Lower bounds from spin-reflection positivity for a C₁₀H₁₀ hydrocarbon with one hexagon in the Hubbard model

The molecule is C₁₀H₁₀, with the SMILES C=CC1=CC(=C)C(=C)C=C1. Its 10 carbons, numbered in that order, have one π orbital each, and the 10 bonds are 1–2–3–4–5–6, 7–8, 9–10, 3–10, 5–7 and 7–9. The Hamiltonian is H = −t Σ hᵢⱼ + U Σ nᵢ↑nᵢ↓, where hᵢⱼ = Σσ (c†ᵢσ cⱼσ + h.c.) hops along a bond. Here t = 1 and U = 2, so energies are in units of t.

E(M) is the lowest energy of this finite lattice model with 10 π electrons and Sᶻ = M, that is, with total spin at least M. We certify these energies and the spin gap.

Bounds are rounded outwards (lower ones down, upper ones up), unless marked ≈. Differences and percentages come from the printed numbers, and errors marked < are rounded up.

Atoms 1, 3, 5, 8 and 9 form one sublattice, against five in the other, and we start from half the difference, M = 0. Exchange particles and holes for the down spins, with a sign on one sublattice. A state becomes a 252×252 matrix W, indexed by the occupations a of five up electrons and b of five down holes. H acts as L(W) = TW + WT + D∘W, where T is the spinless hopping, ∘ multiplies entries, and D(a, b) = 10 − 2a·b. The cross term is minus a Gram matrix.

Replacing a Hermitian W by |W| can't raise that term and changes no other, so some lowest state has W₀ ⪰ 0 (Lieb). If W ≻ 0 and L(W) ⪰ eW, then E(0) tr(W₀W) = tr(W₀L(W)) ≥ e tr(W₀W). This matrix form of Barta's bound needs only 252×252 factorizations for 63,504 amplitudes. The Hückel levels are ±2.263, ±1.639, ±1.207, ±0.812 and ±0.275. W = 1 has L(W) = 2T, so the lowest five give e ≈ 2×(−6.196) = −12.392. The best determinant found gives −7.57938 and a converged Lanczos vector −8.27492. Errors below are measured from the latter, as shares of the correlation energy between the two, 0.69554.

The matrix exp(−βT) is a projected spin-density-wave state, and multiplying its entries by exp(−gD), a Gutzwiller factor, keeps it positive. With tr W² = 1 and δ = 10⁻⁷ added to the diagonal, the largest e and the Rayleigh quotient bracket E(0) (a dash is below −100):

β | g = 0 | g = 0.05 | g = 0.1 | g = 0.2 | g = 0.3
0.3 | [−9.9, −5.1] | [−10.1, −4.8] | [−10.3, −4.4] | [−10.5, −3.8] | [−10.8, −3.2]
0.5 | [−9.08, −6.7] | [−9.25, −6.4] | [−9.5, −6.2] | [−9.8, −5.5] | [−10.1, −4.8]
0.7 | [−20, −7.42] | [−8.96, −7.34] | [−8.94, −7.1] | [−9.3, −6.6] | [−9.7, −6.0]
1.5 | [–, −7.74] | [−41, −7.97] | [−17.0, −8.09] | [−8.68, −8.08] | [−8.92, −7.74]
3 | [–, −7.53] | [−59, −7.84] | [−28, −8.05] | [−20, −8.202] | [−16.1, −8.01]
10 | [–, −7.39] | [–, −7.71] | [–, −7.94] | [–, −8.12] | [–, −7.97]

The best lower bound here, at β = 1.5 and g = 0.2, errs by 58%, and the best upper bound, at β = 3 and g = 0.2, by 10%. The latter state's own lower bound is worse than that of W = 1. Lanczos vectors grown from W = 1 needn't be positive, so δ is tuned for their lower bounds.

steps | least eigenvalue of W | δ | E(0) ≥ | error | E(0) ≤ | error
4 | −0.04 | 0.1 | −9.75 | 212% | −6.833 | 207%
8 | −0.009 | 0.1 | −8.85 | 83% | −8.147 | 18%
12 | −0.002 | 0.01 | −9.32 | 150% | −8.2694 | 0.79%
16 | −2×10⁻⁴ | 0.003 | −8.63 | 51% | −8.27474 | 0.026%
24 | 5×10⁻⁶ | 3×10⁻⁵ | −8.2847 | 1.4% | −8.27492 | <0.002%

After 67 Lanczos steps, W's eigenvalues begin 0.872, 0.326, 0.199, 0.159 and 0.136. With δ = 10⁻⁷ it proves −8.27494 ≤ E(0) ≤ −8.27492, in 0.5 s. Other sectors go the same way.

M | size of W | free electrons | E(M) ≥ | E(M) ≤ | E(M) − E(M − 1)
0 | 252 | −12.392 | −8.2750 | −8.2749 | –
1 | 210 | −11.842 | −7.9514 | −7.9513 | [0.3235, 0.3237]
2 | 120 | −10.218 | −6.8949 | −6.8947 | [1.0564, 1.0567]
3 | 45 | −7.804 | −5.2814 | −5.2813 | [1.6133, 1.6136]
4 | 10 | −4.526 | −2.9982 | −2.9981 | [2.2831, 2.2833]
5 | 1 | 0.000 | 0.0000 | 0.0000 | [2.9981, 2.9982]

So the ground state is a singlet, and the lowest state of higher spin is 0.3235 to 0.3237 above it, against 0.550 for free electrons.